Squares of differential operators for a quartic dispersion

(a) On the line, with p = −i d/dx, let H = p⁴ + (1/2)px²p + p² + x⁴ − 2x². Enclose E₀, the infimum of ⟨H⟩.
(b) As in (a), with H = p⁴ + 3px²p + p² + x⁴ − 2x².
(c) As in (a), with H = p⁴ + 4px²p + p² + x⁴ − 2x².

Bounds are rounded outwards (lower ones down, upper ones up). Gaps and percentages come from the rounded numbers as printed.

(a) H is real, so take ψ real. Products are reduced by parts: ∫fψψ′ = −½∫f′ψ², ∫fψ′ψ″ = −½∫f′ψ′² and ∫fψψ″ = ∫(½f″ψ² − fψ′²).

The squares
  ‖ψ″ − (1/4)x²ψ + (1/2)ψ‖² = ⟨p⁴ + (1/2)px²p − p² + (1/16)x⁴ − (1/4)x² − 1/4⟩
  (15/16)‖x²ψ − (6/5)ψ‖² = ⟨(15/16)x⁴ − (9/4)x² + 27/20⟩
  2‖ψ′ + (1/2)xψ‖² = ⟨2p² + (1/2)x² − 1⟩
add up to ⟨H + 1/10⟩, so E₀ ≥ −1/10 = −0.1.

Mixing xψ′ into the squares does better:
  ‖ψ″ + x²ψ + (47/30)xψ′ + (13/30)ψ‖² = ⟨p⁴ + (409/900)px²p − (73/30)p² + x⁴ − (23/6)x² + 679/450⟩
  (41/900)‖xψ′ + (19/41)ψ‖² = ⟨(41/900)px²p − 209/18450⟩
  (103/30)‖ψ′ + (75/103)xψ‖² = ⟨(103/30)p² + (375/206)x² − 5/2⟩
  (4/309)‖xψ‖² = ⟨(4/309)x²⟩
These add up to ⟨H − 411/410⟩, so E₀ ≥ 411/410 > 1.002.

The state e^(−3x²/8) has ⟨p⁴⟩ = 27/64, ⟨px²p⟩ = 3/4, ⟨p²⟩ = 3/8, ⟨x⁴⟩ = 4/3 and ⟨x²⟩ = 2/3, so E₀ ≤ 27/64 + 3/8 + 3/8 + 4/3 − 4/3 = 75/64 < 1.172.

The state (1 + 2x²/5)e^(−3x²/5) has ⟨p⁴⟩ = 171/425, ⟨px²p⟩ = 59/68, ⟨p²⟩ = 31/85, ⟨x⁴⟩ = 3275/2448 and ⟨x²⟩ = 145/204, so E₀ ≤ 171/425 + 59/136 + 31/85 + 3275/2448 − 145/102 = 68369/61200 < 1.118.

So 1.002 ≤ E₀ ≤ 1.118, a gap of 6.3% of the height above the least value of H's Weyl symbol (1.84). Numerically (uncertified) E₀ ≈ 1.0893. On the same scale the lower bounds −0.100 and 1.002 miss it by 65% and 4.7%, and the upper bounds 1.172 and 1.118 by 4.5% and 1.6%.

(b) The squares
  ‖ψ″ − x²ψ + (3/2)ψ‖² = ⟨p⁴ + 2px²p − 3p² + x⁴ − 3x² + 1/4⟩
  ‖xψ′‖² = ⟨px²p⟩
  4‖ψ′ + (1/2)xψ‖² = ⟨4p² + x² − 2⟩
add up to ⟨H − 7/4⟩, so E₀ ≥ 7/4 = 1.75.

Mixing xψ′ into the squares does better:
  ‖ψ″ + x²ψ + (67/30)xψ′ + (13/15)ψ‖² = ⟨p⁴ + (2689/900)px²p − (119/30)p² + x⁴ − (149/30)x² + 367/450⟩
  (11/900)‖xψ′ − (2/11)ψ‖² = ⟨(11/900)px²p + 13/4950⟩
  (149/30)‖ψ′ + (115/149)xψ‖² = ⟨(149/30)p² + (2645/894)x² − 23/6⟩
  (6/745)‖xψ‖² = ⟨(6/745)x²⟩
These add up to ⟨H − 199/66⟩, so E₀ ≥ 199/66 > 3.015.

The state e^(−3x²/8) has ⟨p⁴⟩ = 27/64, ⟨px²p⟩ = 3/4, ⟨p²⟩ = 3/8, ⟨x⁴⟩ = 4/3 and ⟨x²⟩ = 2/3, so E₀ ≤ 27/64 + 9/4 + 3/8 + 4/3 − 4/3 = 195/64 < 3.047.

So 3.015 ≤ E₀ ≤ 3.047, a gap of 1.3% of the height above the least value of H's Weyl symbol (2.54). Numerically (uncertified) E₀ ≈ 3.0370. On the same scale the lower bounds 1.750 and 3.015 miss it by 51% and 0.87%, and the upper by 0.39%.

(c) The squares
  ‖ψ″ − x²ψ + (3/2)ψ‖² = ⟨p⁴ + 2px²p − 3p² + x⁴ − 3x² + 1/4⟩
  2‖xψ′‖² = ⟨2px²p⟩
  4‖ψ′ + (1/2)xψ‖² = ⟨4p² + x² − 2⟩
add up to ⟨H − 7/4⟩, so E₀ ≥ 7/4 = 1.75.

Mixing xψ′ into the squares does better:
  ‖ψ″ + x²ψ + (61/25)xψ′ + ψ‖² = ⟨p⁴ + (2471/625)px²p − (111/25)p² + x⁴ − (133/25)x² + 14/25⟩
  (29/625)‖xψ′‖² = ⟨(29/625)px²p⟩
  (136/25)‖ψ′ + (53/68)xψ‖² = ⟨(136/25)p² + (2809/850)x² − 106/25⟩
  (13/850)‖xψ‖² = ⟨(13/850)x²⟩
These add up to ⟨H − 92/25⟩, so E₀ ≥ 92/25 = 3.68.

The state e^(−3x²/8) has ⟨p⁴⟩ = 27/64, ⟨px²p⟩ = 3/4, ⟨p²⟩ = 3/8, ⟨x⁴⟩ = 4/3 and ⟨x²⟩ = 2/3, so E₀ ≤ 27/64 + 3 + 3/8 + 4/3 − 4/3 = 243/64 < 3.797.

So 3.680 ≤ E₀ ≤ 3.797, a gap of 4.3% of the height above the least value of H's Weyl symbol (2.75). Numerically (uncertified) E₀ ≈ 3.7496. On the same scale the lower bounds 1.750 and 3.680 miss it by 73% and 2.5%, and the upper by 1.7%.